Ground-state bootstrap of two coupled Kerr oscillators with two-photon driving

Bosonic modes a and b have, with no cut-off on the number of quanta,
  H = a†²a² − 2a†a − 2(a†² + a²) + b†²b² − 2b†b − 2(b†² + b²) − (a†b† + ab).
Bound its lowest eigenvalue E₀ on both sides.

Bounds, including derived ones, are rounded outwards (lower ones down, upper ones up). Widths and growth factors come from the printed numbers, and keep two significant digits.

Means are taken in a ground state, averaged over (a, b) → (−a, −b), (a, b) → (b, a) and complex conjugation, so they are real. The equations of motion are
  [a, H] = 2a†a² − 4a† − 2a − b†
  [b, H] = 2b†b² − a† − 4b† − 2b
Stationarity, ⟨[O, H]⟩ = 0, gives
  O = a²: 4⟨a†a³⟩ − 2⟨a²⟩ − 8⟨a†a⟩ − 2⟨b†a⟩ − 4 = 0
  O = ab: 2⟨a†a²b⟩ + 2⟨b†ab²⟩ − ⟨a†a⟩ − 4⟨ab⟩ − 8⟨b†a⟩ − ⟨b†b⟩ − 1 = 0
  O = b²: 4⟨b†b³⟩ − 2⟨b†a⟩ − 2⟨b²⟩ − 8⟨b†b⟩ − 4 = 0
No operator lowers the ground energy, so ⟨O†[H, O]⟩ ≥ 0:
  O = a: −2⟨a†²a²⟩ + 4⟨a²⟩ + 2⟨a†a⟩ + ⟨ab⟩ ≥ 0
  O = a†: 2⟨a†²a²⟩ − 4⟨a²⟩ + 2⟨a†a⟩ − ⟨ab⟩ − 2 ≥ 0
  O = a†a: 8⟨a²⟩ + ⟨ab⟩ ≥ 0
  O = a†b: 2⟨a†²b†a²b⟩ − 2⟨a†b†²ab²⟩ + ⟨a†a²b⟩ − 4⟨b†a²b⟩ + 4⟨a†ab²⟩ + 4⟨a†b†ab⟩ − ⟨b†ab²⟩ − 2⟨b†²b²⟩ + 2⟨ab⟩ + 4⟨b²⟩ ≥ 0

By themselves, squares O†O with O above degree 2 add nothing, since their leading terms can't cancel. They count in the rows that impose both ⟨O†O⟩ ≥ 0 and ⟨O†[H, O]⟩ ≥ 0. The table has the least and greatest ⟨H⟩ that the constraints allow, for all O up to a degree, from exactly checked semidefinite duals. The width between them is relative to 0.484, the best upper bound's gain over the best coherent state, whose energy is about −24.5.

constraints | free moments | lower | upper | width | seconds
squares only | 15 | −25.070 | none | — | 0.04
both, degree 2 | 21 | −25.065 | −7.347 | 37 | 0.1
both, degree 3 | 44 | −25.004 | −12.586 | 26 | 0.3
both, degree 4 | 78 | −24.983782 | −22.540 | 5.0 | 2
both, degree 5 | 125 | −24.983747299 | −24.983666 | 1.7×10⁻⁴ | 9
both, degree 6 | 187 | −24.983747284 | −24.9837422 | 1.1×10⁻⁵ | 63

A trial state with 30 oscillator states a mode gives E₀ ≤ −24.983747283. With constraints left out at degree 4, each bound's distance from the opposite end of the best interval, [−24.983747284, −24.983747283], grows by the factor in brackets:

restriction | lower | upper
O above degree 2 only annihilates | −25.038 (×1600) | −12.357 (×5.2)
O above degree 2 has at most one creation operator | −24.9868 (×88) | −12.753 (×5.0)
no O above degree 2 mixes modes | −24.9859 (×62) | −12.607 (×5.1)
⟨O†[H, O]⟩ ≥ 0 only to degree 3, stationarity kept | −24.983785 (×1.1) | −22.540 (×1.0)
⟨O†O⟩ only to degree 3 | −24.9857 (×56) | −12.741 (×5.0)

With ⟨H⟩ at most the trial state's energy, the constraints bound other means, beside uncertified values.

mean of | certified at degree 4 | an optimum with squares only
a†a | [3.62368, 3.62377] | 3.64
a†²a² | [12.21590, 12.21638] | 12.17
a†² + a² | [6.90760, 6.90774] | 6.89
a†b + b†a | [7.16612, 7.16638] | 7.18
a†b† + ab | [7.29035, 7.29054] | 7.27
a†b†ab | [13.38257, 13.38303] | 13.39

The best coherent state, rounded to a = 1.9 and b = 1.9, gives E₀ ≤ −24.475. The ratio ⟨a†²a²⟩/⟨a†a⟩² is in [0.9302, 0.9304], so the number distribution is narrower than Poisson's. The covariance of a†a and b†b is positive, in [0.2508, 0.2520].